Hydrogen in a lens-shaped cavity and an electric field

Hard paraboloids keep an electron to r + z < 8 and r − z < 12, with H = −½∇² − 1/r + 0.05z, in atomic units. Enclose E, the lowest level with L_z = 2, in the 3D continuum.

Bounds are rounded outwards (lower ones down, upper ones up), as are the least and greatest ratios before they are added. Gaps come from the printed numbers.

The cavity runs from z = −6 to 4, so the free atom gives E ≥ −1/18 − 0.3.

With ξ = r + z, η = r − z and ψ = (x + iy)² f(ξ)g(η), r(H − ε)ψ/ψ = α(ξ) + β(η) − 1, where
  αf = −ξf″ − 3f′ + (0.0125ξ² − ½εξ)f,
  βg = −ηg″ − 3g′ + (−0.0125η² − ½εη)g.
For positive f and g that vanish at the wall, min α + min β ≥ 1 proves E ≥ ε, and max α + max β ≤ 1 proves E ≤ ε, since (H − ε)ψ/ψ then has one sign (Barta). Put ξ = 8t in f and η = 12t in g, with derivatives in t from now on. When a quotient's numerator and denominator are expanded in t^j(1 − t)^(n − j), it is a weighted mean of the ratios of their coefficients.

At ε = 0:
  αf = −0.125t f″ − 0.375f′ + 0.8t² f, and a finite α needs f″(1) = −3f′(1),
  f = (1 − t)(21 − 32t + 19t² − 4t³) = 21 − 53t + 51t² − 23t³ + 4t⁴,
  α = (19.875 − 31.125t + 28.8t² − 25.6t³ + 15.2t⁴ − 3.2t⁵)/(21 − 32t + 19t² − 4t³),
  with ratios 19.875/21 ≈ 0.9464, 68.25/73 ≈ 0.9349, 103.05/101 ≈ 1.0203, 72.8/71 ≈ 1.0254, 25.275/26 ≈ 0.9721, 3.95/4 ≈ 0.9875.
  6βg = −0.5t g″ − 1.5g′ − 10.8t² g, and a finite β needs g″(1) = −3g′(1),
  g = (1 − t)(4 + 2t + t² + 2t³ − 9t⁴ + 4t⁵) = 4 − 2t − t² + t³ − 11t⁴ + 13t⁵ − 4t⁶,
  β = (3 + 7t − 43.7t² + 109.9t³ − 106.8t⁴ − 21.6t⁵ + 97.2t⁶ − 43.2t⁷)/[6(4 + 2t + t² + 2t³ − 9t⁴ + 4t⁵)],
  with ratios 3/24 ≈ 0.1250, 28/180 ≈ 0.1556, 61.3/582 ≈ 0.1053, 101.4/1062 ≈ 0.0955, 140.8/1134 ≈ 0.1242, 48.4/678 ≈ 0.0714, 17.7/204 ≈ 0.0868, 1.8/24 ≈ 0.0750.
Since 0.934 + 0.071 > 1, E ≥ 0.

At ε = 0.03:
  αf = −0.125t f″ − 0.375f′ − (0.12t − 0.8t²)f,
  f = (1 − t)(31 − 47t + 28t² − 6t³) = 31 − 78t + 75t² − 34t³ + 6t⁴,
  α = (29.25 − 49.47t + 48.44t² − 40.96t³ + 23.12t⁴ − 4.8t⁵)/(31 − 47t + 28t² − 6t³),
  with ratios 29.25/31 ≈ 0.9435, 96.78/108 ≈ 0.8961, 143.06/150 ≈ 0.9537, 100.04/106 ≈ 0.9438, 34.89/39 ≈ 0.8946, 5.58/6 ≈ 0.9300.
  3βg = −0.25t g″ − 0.75g′ − (0.54t + 5.4t²)g,
  g = (1 − t)(3 + 4t − t² + 5t³ − 12t⁴ + 5t⁵) = 3 + t − 5t² + 6t³ − 17t⁴ + 17t⁵ − 5t⁶,
  β = (−0.75 + 7.63t − 31.61t² + 67.69t³ − 57.3t⁴ − 20.52t⁵ + 62.1t⁶ − 27t⁷)/[3(3 + 4t − t² + 5t³ − 12t⁴ + 5t⁵)],
  with ratios −0.75/9 ≈ −0.0833, 2.38/75 ≈ 0.0317, −1.58/258 ≈ −0.0061, −2.16/495 ≈ −0.0044, 23.71/549 ≈ 0.0432, −3.68/336 ≈ −0.0110, 2.4/102 ≈ 0.0235, 0.24/12 ≈ 0.0200.
Since 0.954 + 0.044 < 1, E ≤ 0.03.

Polynomials fitted to flatten α and β do better, and are checked exactly. Numerical solutions guide the fits and each ε. The ranges are taken at ε ≈ E, and gaps are relative to the rise 0.0723 above the free level.
degree | range of α | range of β | lower | upper | relative gap | seconds
2 | 1.6 | 1.3 | −0.27 | 0.44 | 9.8 | 0.09
3 | 0.24 | 0.31 | −0.11 | 0.07 | 2.5 | 0.2
4 | 0.014 | 0.19 | −0.009 | 0.045 | 0.75 | 0.2
6 | 0.0023 | 0.0054 | 0.0158 | 0.0176 | 0.025 | 0.1
8 | 2.2e-5 | 5.1e-4 | 0.01664 | 0.01676 | 0.0017 | 0.1
11 | 1.5e-8 | 1.9e-6 | 0.01670109 | 0.01670151 | 5.8e-6 | 0.2
15 | 1.7e-12 | 2.6e-10 | 0.016701300300 | 0.016701300360 | 8.3e-10 | 0.2
α and β approach the separation constants 0.9487 and 0.0513 (uncertified).

Varying the coefficient of z:
coefficient of z | lower | upper
−0.05 | 0.127770 | 0.127771
0 | 0.088343 | 0.088344
0.05 | 0.016701 | 0.016702
0.1 | −0.082988 | −0.082987
E is concave in that coefficient, so at 0.05 the chords give −2.00 ≤ ⟨z⟩ ≤ −1.43.